14 particles with the Coulomb repulsion 1/r in a periodic 2D cell

14 identical classical particles lie in a periodic cell of area 14, which is a 1 : 2 rectangle. They and their images interact by v(r) = 1/r, in a uniform neutralizing background. Enclose e₀, the least value of the energy per particle e.

Bounds, including those on the frustration, are rounded outwards (lower ones down, upper ones up). Gaps come from the printed bounds.

The edges are 2.646, 5.292, and the wave exp(2πik·x) with indices (n₁ n₂) has k² = q/28, where q = 4n₁² + n₂². Take Ewald's split v = s + w with s = erfc(√π r)/r, and let a hat denote the Fourier transform. Then e = b + ½ Σ s(r) + ½ Σ m ŵ(k). The first sum is over a particle's partners and images, averaged over particles, and the second over k ≠ 0, with m = |Σ exp(2πik·x)|²/196. The constant is b = [−ŝ(0) − w(0)]/2 = −2. Both sums are nonnegative, and a particle's own images give 1.25×10⁻¹¹, so e₀ ≥ −2.0000.

A Bravais lattice fits if its reciprocal basis has integer indices with determinant ±14. The best found are:
basis | q | first three r (partners) | ½ Σ s | ½ Σ m ŵ | e, at most
(1 5) (2 −4) | 29, 32 | 1.018 (2), 1.069 (2), 1.15 (2) | 0.0209001144 | 0.0209001144 | −1.958199771
(2 3) (2 −4) | 25, 32 | 0.945 (2), 1.069 (2), 1.323 (2) | 0.0266 | 0.0266 | −1.9468
(2 2) (2 −5) | 20, 41 | 0.845 (2), 1.21 (2), 1.323 (2) | 0.04312 | 0.04312 | −1.9137
(1 4) (3 −2) | 20, 40 | 0.845 (2), 1.195 (2), 1.363 (2) | 0.04322 | 0.04322 | −1.9135
None of 304 numerical descents beats the first.

Following Delsarte and Yudin, move a function g(x) = Σ g_k cos(2πk·x)/14 from the first sum to the second. Both stay nonnegative if g lies below s summed over images and g_k ≥ −ŵ(k), and the bound rises by [g₀ − g(0)]/2. Linear programs find g, and Taylor bounds on boxes prove the inequality. Gaps are relative to the 0.0418 between b and the upper bound. Unused waves have g_k = 0, so their ½ Σ m ŵ is dropped, which is listed for the best trial on the same scale. The relaxed (dual) optimum can give an unused wave an impossible m ≤ −0.002, and the first with k² < 5.5 is named.
q up to | waves | lower bound | gap | dropped | violated | seconds
9 | 16 | −1.9904 | 77% | 50% | m(1 3) = −0.59 | 0.3
17 | 28 | −1.9814 | 56% | 50% | m(1 4) = −0.25 | 0.3
29 | 46 | −1.9735 | 37% | 25% | m(3 3) = −0.33 | 0.4
61 | 92 | −1.9582801 | 0.19% | under 0.1% | m(0 8) = −0.048 | 0.4 (second of two passes)
89 | 142 | −1.95820157 | 0.0043% | under 0.1% | – | 0.8 (second of two passes)
137 | 216 | −1.958199842 | 0.00017% | under 0.1% | – | 0.3 (second of two passes)
So −1.958199842 ≤ e₀ ≤ −1.958199771. The smallest gaps also reflect the solver's tolerance, which tightens from row to row.

Some waves of the best certificate, with m averaged over those related by symmetry (uncertified; 0 means zero within the solvers' tolerance):
indices | number | q | k | ŵ | ŵ + g_k | m, relaxed | m, trial
(0 1) | 2 | 1 | 0.189 | 3.36 | 3.37 | 0 | 0
(0 2) | 2 | 4 | 0.378 | 0.909 | 0.900 | 0 | 0
(1 0) | 2 | 4 | 0.378 | 0.909 | 0.895 | 0 | 0
(1 3) | 4 | 13 | 0.681 | 0.129 | 0.0968 | 0 | 0
(0 4) | 2 | 16 | 0.756 | 0.0769 | 0.0536 | 0 | 0
(2 0) | 2 | 16 | 0.756 | 0.0769 | 0.0353 | 0 | 0
(2 1) | 4 | 17 | 0.779 | 0.0652 | 0.0260 | 0 | 0
(1 4) | 4 | 20 | 0.845 | 0.0404 | 0.0161 | 0 | 0
(2 2) | 4 | 20 | 0.845 | 0.0404 | 0.00831 | 0 | 0
(0 5) | 2 | 25 | 0.945 | 0.0189 | 0.00458 | 0 | 0
(2 3) | 4 | 25 | 0.945 | 0.0189 | 4.3×10⁻⁶ | 0 | 0
(1 5) | 4 | 29 | 1.018 | 0.0106 | 0 | 0.50 | 0.50
(2 4) | 4 | 32 | 1.069 | 0.00689 | 0 | 0.50 | 0.50
(0 6) | 2 | 36 | 1.134 | 0.00395 | 6.7×10⁻⁶ | 0 | 0
(3 0) | 2 | 36 | 1.134 | 0.00395 | 1.2×10⁻⁵ | 0 | 0
(3 1) | 4 | 37 | 1.150 | 0.00344 | 0 | 0.50 | 0.50
(1 6) | 4 | 40 | 1.195 | 0.00229 | 7.7×10⁻⁶ | 0 | 0
(3 2) | 4 | 40 | 1.195 | 0.00229 | 4.5×10⁻⁶ | 0 | 0
(2 5) | 4 | 41 | 1.210 | 0.00200 | 8.7×10⁻⁶ | 0 | 0
(3 3) | 4 | 45 | 1.268 | 0.00117 | 0.0010 | 0 | 0

The infinite triangular crystal has e = −1.960515789. This cell provably frustrates it, by between 0.00231 and 0.00232 per particle.